Lehmann's bounds on three ¹Σ⁺ levels of Li₂H₂⁶⁺ (line, R = 2 bohr)

Two electrons move in the continuum around fixed nuclei: Li(1), H(1), Li(2) and H(2) lie on a line in that order, with spacing R, where R = 2. In atomic units Ĥ = h₁ + h₂ + 1/r₁₂, with h = −∇²/2 − 3/r_Li(1) − 1/r_H(1) − 3/r_Li(2) − 1/r_H(2). Energies omit the nuclear repulsion, 3·3/2 + 1/4 + 9/4 + 3/6 = 7.5. The point group is C∞v, of whose rotations about the z axis only multiples of 45° are used to sort the states. In the sector ¹Σ⁺ (totally symmetric), the levels are E₀ ≤ E₁ ≤ …, with each multiplet counted once. Enclose the lowest few together.

Energy bounds are rounded outwards (lower ones and ρ down, upper ones up), and certified gaps are rounded up. Heights above E₀ and their percentages come from the printed bounds.

The states of h below −1.77 are counted by the eigenvalues above 1 of its Birman–Schwinger kernel. Expanding that in 2600 Sturmians, with a bound on the rest, shows that eigenvalue number 17 is at most 0.993, so there are only 16: 8×σ + 3×π + δ. Gaussian orbitals |i⟩ approximate those, and 3×π + 6×σ more allow for correlation. Bounds on their residuals prove h ≥ Σ eᵢ|i⟩⟨i| − 1.77(1 − P), where P projects on all 28. These are the main ones used below, with their radius about the centre of charge, their mean inverse distance from each kind of centre (which shows where they sit) and their e:

orbital | √⟨r²⟩ | ⟨1/r_Li(1)⟩ | ⟨1/r_H(1)⟩ | ⟨1/r_Li(2)⟩ | ⟨1/r_H(2)⟩ | e
1σ | 1.60 | 0.25 | 0.50 | 3.00 | 0.50 | −6.260
2σ | 2.54 | 2.99 | 0.51 | 0.25 | 0.17 | −5.929
3σ | 1.30 | 0.52 | 1.29 | 0.57 | 0.27 | −3.561
4σ | 2.92 | 0.25 | 0.37 | 0.74 | 0.97 | −2.884
5σ | 2.1 | 0.56 | 0.64 | 0.71 | 0.33 | −2.632

Without repulsion a configuration has its bare energy, the sum of its e. A state with an electron outside P is only known to lie above −6.260 − 1.77 = −8.030, a ceiling on every bound from these orbitals. Bazley's projection restores part of the repulsion: by Cauchy–Schwarz, 1/r₁₂ is at least the operator that is (Q r₁₂ Q)⁻¹ on a set Q of configurations and 0 elsewhere, so that replacement lowers every level.

Alone in Q, a configuration is lifted by 1/⟨r₁₂⟩, which is less than its true ⟨1/r₁₂⟩, while the others stay at their bare energies. The lowest few are:

sector | configuration | bare | ⟨r₁₂⟩ | bare + 1/⟨r₁₂⟩ | ⟨1/r₁₂⟩
¹Σ⁺ | (1σ)² | −6.260 − 6.260 = −12.520 | 0.7300 | −11.15 | 1.88
¹Σ⁺ | 1σ 2σ | −6.260 − 5.929 = −12.189 | 4.016 | −11.94 | 0.253
¹Σ⁺ | (2σ)² | −5.929 − 5.929 = −11.858 | 0.7330 | −10.49 | 1.87
¹Σ⁺ | 1σ 3σ | −6.260 − 3.561 = −9.821 | 2.162 | −9.36 | 0.577
¹Σ⁺ | 2σ 3σ | −5.929 − 3.561 = −9.490 | 2.343 | −9.06 | 0.525
¹Σ⁺ | 1σ 4σ | −6.260 − 2.884 = −9.144 | 1.803 | −8.59 | 0.747
¹Σ⁺ | 1σ 5σ | −6.260 − 2.632 = −8.892 | 2.345 | −8.47 | 0.665

That projection supplies a ρ ≤ Eₙ. Take the lowest n Ritz functions ψ of K correlated Gaussians, with upper bounds λ and residuals r = (Ĥ − λ)ψ. If their matrix of (Ĥ − x)(Ĥ − ρ) has k negative eigenvalues, then at least k levels lie between x and ρ, so Eₙ₋ₖ > x. That is Lehmann's bound. Even with half its kinetic energy, h is certified to stay above −13.9. So with T the electrons' kinetic energy and any s > 0, Ĥ + c ≥ (T + s)/2 for c = 27.8 + s/2. Dividing the product by Ĥ + c gives a weighted bound, in which (ρ + c)μ takes the place of ‖r‖² when x is near λ, for a certified μ ≥ 2⟨r|(T + s)⁻¹|r⟩. For comparison, "one by one" estimates the gap from applying that to single functions from the top down, each taking as its ρ the better of the result for the level above and Bazley's bound on it.

¹Σ⁺ has 14·15/2 (σ⊗σ) + 6·7/2 (π⊗π) + 1·2/2 (δ⊗δ) = 127 configurations. With Q made from the lowest orbitals:

orbitals | size of Q | E₀ ≥ | E₁ ≥ | E₂ ≥ | E₃ ≥
1 | 1 | −12.189 | −11.858 | −11.151 | −9.821
2 | 3 | −11.940 | −11.150 | −10.494 | −9.821
3 | 6 | −11.940 | −11.143 | −10.487 | −9.350
4 | 10 | −11.939 | −11.133 | −10.486 | −9.347
7 | 16 | −11.939 | −11.103 | −10.475 | −9.328
11 | 31 | −11.938 | −11.099 | −10.448 | −9.324
16 | 43 | −11.938 | −11.094 | −10.445 | −9.323
22 | 71 | −11.938 | −11.025 | −10.430 | −9.318
28 | 127 | −11.937 | −10.964 | −10.307 | −9.310

Take n = 3, ρ = −9.31, s = 10 and c = 32.8. In brackets is each Ritz value's gap to its weighted lower bound, with both rounded outwards:

K | λ₀ | λ₁ | λ₂ | seconds
12 | −11.858 (2.006) | −10.705 (2.293) | −10.054 (2.824) | 0.4
24 | −11.902 (0.411) | −10.773 (0.397) | −10.129 (0.700) | 0.9
48 | −11.921 (0.043) | −10.786 (0.097) | −10.139 (0.140) | 2.2
96 | −11.9229 (0.0055) | −10.7895 (0.0089) | −10.141 (0.016) | 6.6
192 | −11.92322 (0.00038) | −10.78979 (0.00087) | −10.1416 (0.0013) | 27
384 | −11.923238 (0.000047) | −10.78981 (0.00012) | −10.14161 (0.00017) | 100

At K = 384, the certified gaps compare with the estimates from the matrix's diagonal alone:

level | ‖r‖²/(ρ − λ) | unweighted gap | μ(ρ + c)/(ρ − λ) | weighted gap | one by one
E₀ | 0.676/2.613238 ≈ 0.26 | 0.26 | 5.08×10⁻⁶·23.49/2.613238 ≈ 4.6×10⁻⁵ | 0.000047 | 9.9×10⁻⁵
E₁ | 0.418/1.47981 ≈ 0.28 | 0.29 | 6.68×10⁻⁶·23.49/1.47981 ≈ 0.00011 | 0.00012 | 0.00023
E₂ | 0.408/0.83161 ≈ 0.49 | 0.50 | 5.54×10⁻⁶·23.49/0.83161 ≈ 0.00016 | 0.00017 | 0.00016

level | leading configurations (uncertified) | best enclosure | height above E₀
E₀ | 1σ 2σ over 99% | [−11.923285, −11.923238] | —
E₁ | (1σ)² 96% | [−10.78993, −10.78981] | [1.133308, 1.133475] (±0.0074%)
E₂ | (2σ)² 96% | [−10.14178, −10.14161] | [1.781458, 1.781675] (±0.0061%)